Bounds on the spin states of a tetrahedron of two-orbital ions with 11 electrons

The cluster has eight orbitals and 11 electrons, with model parameters in eV:
- ions A, B, C and D: orbitals a and b at ε = 0, with b raised by 0.5; U = 1.5, J = 0.3
Each atom has Σ εᵢnᵢ + U Σ nᵢ↑nᵢ↓, plus Kanamori's (U − 5J/2)nᵢnⱼ − 2J Sᵢ·Sⱼ + J(c†ᵢ↑c†ᵢ↓cⱼ↓cⱼ↑ + h.c.) for each pair of its orbitals. The hopping −t Σσ (c†ᵢσ cⱼσ + h.c.) has t = 1.4 for A(a)–B(a), B(a)–C(a), C(a)–D(a), A(a)–D(a), A(a)–C(a) and B(a)–D(a); t = 0.35 for A(b)–B(b), B(b)–C(b), C(b)–D(b), A(b)–D(b), A(b)–C(b) and B(b)–D(b).

E(S) is this finite model's lowest energy with total spin S, measured from 11.6 eV, the rounded minimum without hopping. Which spin is lowest, and how much of the Hilbert space does a proof need?

Bounds are rounded outwards (lower ones down, upper ones up, after a tiny safety margin that can shift even round values). Differences and percentages come from the printed numbers.

Write n(s) for an atom with n electrons and spin s. The atomic multiplets used below are
- A, B, C and D: 1(1/2) at 0 and 0.5; 2(1) at 1.1; 2(0) at 1.417, 1.7 and 2.583; 3(1/2) at 3.5 and 4; 4(0) at 7

Sort the states of spin S into classes by the multiplet on each atom, merging classes that differ by a symmetry of the bond pattern. If a state's parts have lengths xₖ, then ⟨H⟩ ≥ Σ fₖxₖ² − 2Σ τₖₗxₖxₗ, where fₖ is class k's atomic energy and τₖₗ, for l < k, is the norm of the hopping between two classes. So this comparison matrix's lowest eigenvalue bounds E(S) from below. H also conserves the parity of the electron count in each of {A(a), B(a), C(a), D(a)} and {A(b), B(b), C(b), D(b)}, so each parity sector can have its own matrix, and E(S) is at least the least of their bounds. Numerically a lowest state lies in (even, odd) for S = 1/2 and 3/2 and (odd, even) for S = 5/2. There the matrix has 26 classes for S = 1/2, 16 classes for S = 3/2 and three classes for S = 5/2, of which the table lists the main ones. Hopping within a class lowers f by the amount shown.

class | A B C D | f | τ to earlier rows, S = 1/2 | τ to earlier rows, S = 3/2 | τ to earlier rows, S = 5/2 | x² at the bound, S = 5/2 | true weight
1 | 3(1/2) 3(1/2) 3(1/2) 2(1) | 0.5 | 1.65 within | 1.75 within | no such state | – | –
2 | 3(1/2) 3(1/2) 3(1/2) 2(1) | 1 | no such state | no such state | 1.75 within | 0.541 | 0.548
3 | 3(1/2) 3(1/2) 3(1/2) 2(0) | 1.1 | 2.23 to 1, 1.57 within | 2.05 to 1, 0.875 within | no such state | – | –
4 | 4(0) 3(1/2) 2(1) 2(1) | 1.1 | 3.07 to 1, 1.65 within | 2.88 to 1, 2.32 within | no such state | – | –
5 | 3(1/2) 3(1/2) 3(1/2) 2(0) | 1.317 | 0.791 to 1, 0.413 to 3, 0.525 within | 0.675 to 1, 0.477 to 3, 0.425 within | no such state | – | –
6 | 3(1/2) 3(1/2) 3(1/2) 2(1) | 1.5 | 0.747 to 5, 0.350 within | 0.591 to 5, 0.350 within | no such state | – | –
7 | 4(0) 3(1/2) 2(1) 2(1) | 1.6 | no such state | no such state | 3.19 to 2, 1.83 within | 0.459 | 0.452
8 | 4(0) 3(1/2) 2(1) 2(0) | 1.7 | 2.01 to 1, 2.14 to 3, 1.40 to 4, 1.48 within | 2.01 to 1, 2.27 to 3, 1.57 to 4, 2.25 within | no such state | – | –
9 | 4(0) 3(1/2) 2(1) 2(0) | 1.917 | 0.675 to 1, 0.477 to 4, 2.14 to 5, 0.915 to 6, 0.239 to 8, 1.62 within | 0.675 to 1, 0.533 to 4, 2.27 to 5, 0.915 to 6, 0.239 to 8, 1.66 within | no such state | – | –
10 | 3(1/2) 3(1/2) 3(1/2) 2(0) | 2.483 | 0.219 to 1, 0.114 to 3, 0.757 to 5, 2.70 to 6, 2.63 within | 0.187 to 1, 0.132 to 3, 0.757 to 5, 2.13 to 6, 1.33 within | no such state | – | –
11 | 4(0) 3(1/2) 3(1/2) 1(1/2) | 7 + 3.5 + 3.5 + 0.5 − 11.6 = 2.9 | 1.71 to 1, 0.990 to 3, 3.15 to 4, 2.21 to 8, 0.700 within | 1.71 to 1, 0.990 to 3, 2.80 to 4, 2.80 to 8, 0.700 within | no such state | – | –
12 | 4(0) 3(1/2) 3(1/2) 1(1/2) | 7 + 4 + 3.5 − 11.6 = 2.9 | 0.606 to 1, 0.350 to 3, 0.606 to 4, 1.91 to 5, 0.495 to 8, 1.69 to 9, 0.529 to 10, 1.75 within | 0.495 to 1, 0.350 to 3, 0.495 to 4, 1.91 to 5, 0.495 to 8, 1.69 to 9, 0.529 to 10, 1.75 within | no such state | – | –
13 | 4(0) 3(1/2) 2(1) 2(0) | 3.083 | 0.187 to 1, 0.132 to 4, 3.30 to 6, 0.0661 to 8, 0.360 to 9, 2.14 to 10, 0.467 to 12, 2.46 within | 0.187 to 1, 0.148 to 4, 3.30 to 6, 0.0661 to 8, 0.360 to 9, 2.27 to 10, 0.467 to 12, 2.59 within | no such state | – | –
14 | 4(0) 3(1/2) 3(1/2) 1(1/2) | 3.9 | 0.0934 to 5, 2.80 to 6, 0.536 to 9, 0.337 to 10, 1.93 to 13, 2.80 within | 0.0934 to 5, 2.21 to 6, 0.661 to 9, 0.337 to 10, 2.39 to 13, 2.80 within | no such state | – | –
the rest | … | … | … | … | … | <0.0001 | <0.0001

With their entries unrounded, the whole matrices' lowest eigenvalues are at least −10.990, −9.133 and −3.688. Next, keep all states below a cut in f. Alone they give an upper bound. Keeping their coupling to the rest, whose own block is replaced by floors from its comparison matrix, gives a lower bound. For S = 5/2 the cuts keep 16, 56 and 56 of 56 states. The last row is a verified diagonalization, and the others took 3.7 s in all.

method | E(1/2) | E(3/2) | E(5/2)
classes by charge alone | ≥ −10.815 | ≥ −9.509 | ≥ −4.817
classes by multiplet | ≥ −11.771 | ≥ −10.008 | ≥ −4.447
classes by multiplet and parity | ≥ −11.771 | ≥ −10.008 | ≥ −4.447
cut at 1 eV | [−11.771, −1.546] | [−10.008, −1.490] | [−4.447, −1.399]
cut at 3 eV | [−7.869, −3.282] | [−5.053, −3.501] | [−3.615, −3.614]
cut at 6 eV | [−3.512, −3.511] | [−3.569, −3.568] | [−3.615, −3.614]
all states | [−3.5118, −3.5117] | [−3.5686, −3.5685] | [−3.6145, −3.6144]

For S = 5/2 the multiplet bound in the sector shown misses the last row's upper end by 0.0736 eV, or 2.0% of |E(5/2)|, which measures the gain from hopping. Making the true state's couplings between classes all negative changes nothing, so the slack comes from its parts not attaining the norms and floors. Finer classes needn't help: for S = 1/2 and 3/2, splitting the charge classes by multiplet lowers the bound. The ground state is a sextet, and the quartet is 45.8 to 46.0 meV higher. Given its upper bound, the rows down to the cut at 6 eV already exclude the other spins shown. Comparing the bounds by multiplet and parity with each other would wrongly favour S = 1/2.

With every hopping scaled, the bound by multiplet and parity and a numerical eigenvector give these brackets.

factor | E(1/2) | E(3/2) | E(5/2) | width/|E(5/2)|
0.25 | [−1.524, −0.410] | [−1.392, −0.396] | [−0.524, −0.349] | 50%
0.5 | [−4.791, −1.047] | [−4.049, −1.141] | [−1.816, −1.190] | 53%
1.5 | [−18.821, −6.943] | [−16.017, −6.508] | [−7.089, −6.059] | 17%
2 | [−25.891, −10.418] | [−22.040, −9.468] | [−9.732, −8.507] | 14%